Levels of a power plus a logarithm in two dimensions, bounded by its classical partition function

In the continuum in two dimensions, H = −∇² + V(r) (ħ = 1, mass ½), with V(r) = √r + ln r. Bound the lowest level E for |m| = 1, 2, 4, 5, 7 and 8, from integrals of the Boltzmann factor e^(−tV). Errors, in brackets, are relative to the kinetic energy.

Bounds are rounded outwards (lower ones down, upper ones up). Errors come from the printed numbers, unless stated otherwise.

Dividing out r^|m| makes each of these levels a ground state in D = 2 + 2|m| dimensions. There the classical partition function is Z = cJ/t^(D/2), with J = ∫r^(D−1) e^(−tV) dr and c = 2^(1−D)/Γ(D/2). Golden–Thompson gives e^(−tE) ≤ Z for every t (Symanzik's bound). One can instead bound the kinetic energy by the density's entropy (log-Sobolev), and then use Gibbs' variational principle. That raises the bound to E ≥ (D ln(e/2) − ln Z)/t, which is exact for an oscillator. For comparison, Hardy's inequality gives E ≥ min[V + 0.25(D − 2)²/r²]. From above, ψ = e^(−tV/2) has the energy ⟨V⟩ + 0.25t²⟨V′²⟩, where V′ = 1/r + 0.5/√r. Integrals are enclosed in interval arithmetic, and errors are measured from the middle of a validated node count's interval.

For |m| = 1, D = 4, c = 1/8 and 2.8688 < E < 2.8689, with a kinetic energy near 0.849.
- Hardy's inequality gives the minimum of V + 1/r², at r ≈ 1.1, so E ≥ 1.968 (106%).
- Symanzik, at t = 2.5: J ≈ 0.25600 and ln Z ≈ −5.2746, so E ≥ 2.109 (89%).
- Log-Sobolev, at t = 2.3: J ≈ 0.351194, so tE is at least about 1.22741 + 4.79168, and E ≥ 2.616 (30%). Numerically, Gibbs' step causes 91% of the unrounded error.
- The trial state, at t = 1.65: ⟨V⟩ ≈ 4.722 and ⟨V′²⟩ ≈ 0.95612, so E ≤ 5.38 (296%).

The log-Sobolev bound in the other sectors:
|m| | c | t | J | ln Z | lower
2 | 1/64 | 3.2 | 0.18258 | −9.3489 | 3.496 (19%)
4 | 1/12288 | 4.8 | 0.1481 | −19.169 | 4.63 (10%)
5 | 1/245760 | 5.5 | 0.22733 | −24.1220 | 5.055 (8.3%)
7 | 1/165150720 | 6.9 | 0.68259 | −34.7564 | 5.748 (6.0%)
8 | 1/5284823040 | 7.5 | 2.0458 | −39.8064 | 6.043 (5.3%)

The other two lower bounds, the trial state's upper bound, and the true level with its uncertified kinetic energy:
|m| | Hardy | Symanzik | trial state | E between | ⟨T⟩
2 | 3.097 (62%) | 2.946 (78%) | 5.00 (144%) | 3.6675 and 3.6676 | 0.926
4 | 4.38 (34%) | 4.01 (70%) | 5.44 (67%) | 4.738 and 4.739 | 1.04
5 | 4.84 (28%) | 4.41 (67%) | 5.71 (52%) | 5.1450 and 5.1451 | 1.09
7 | 5.58 (20%) | 5.05 (66%) | 6.23 (35%) | 5.8182 and 5.8183 | 1.17
8 | 5.89 (18%) | 5.33 (64%) | 6.47 (30%) | 6.1065 and 6.1066 | 1.21

Hardy beats Symanzik for |m| = 2, 4, 5, 7 and 8, but never beats log-Sobolev here.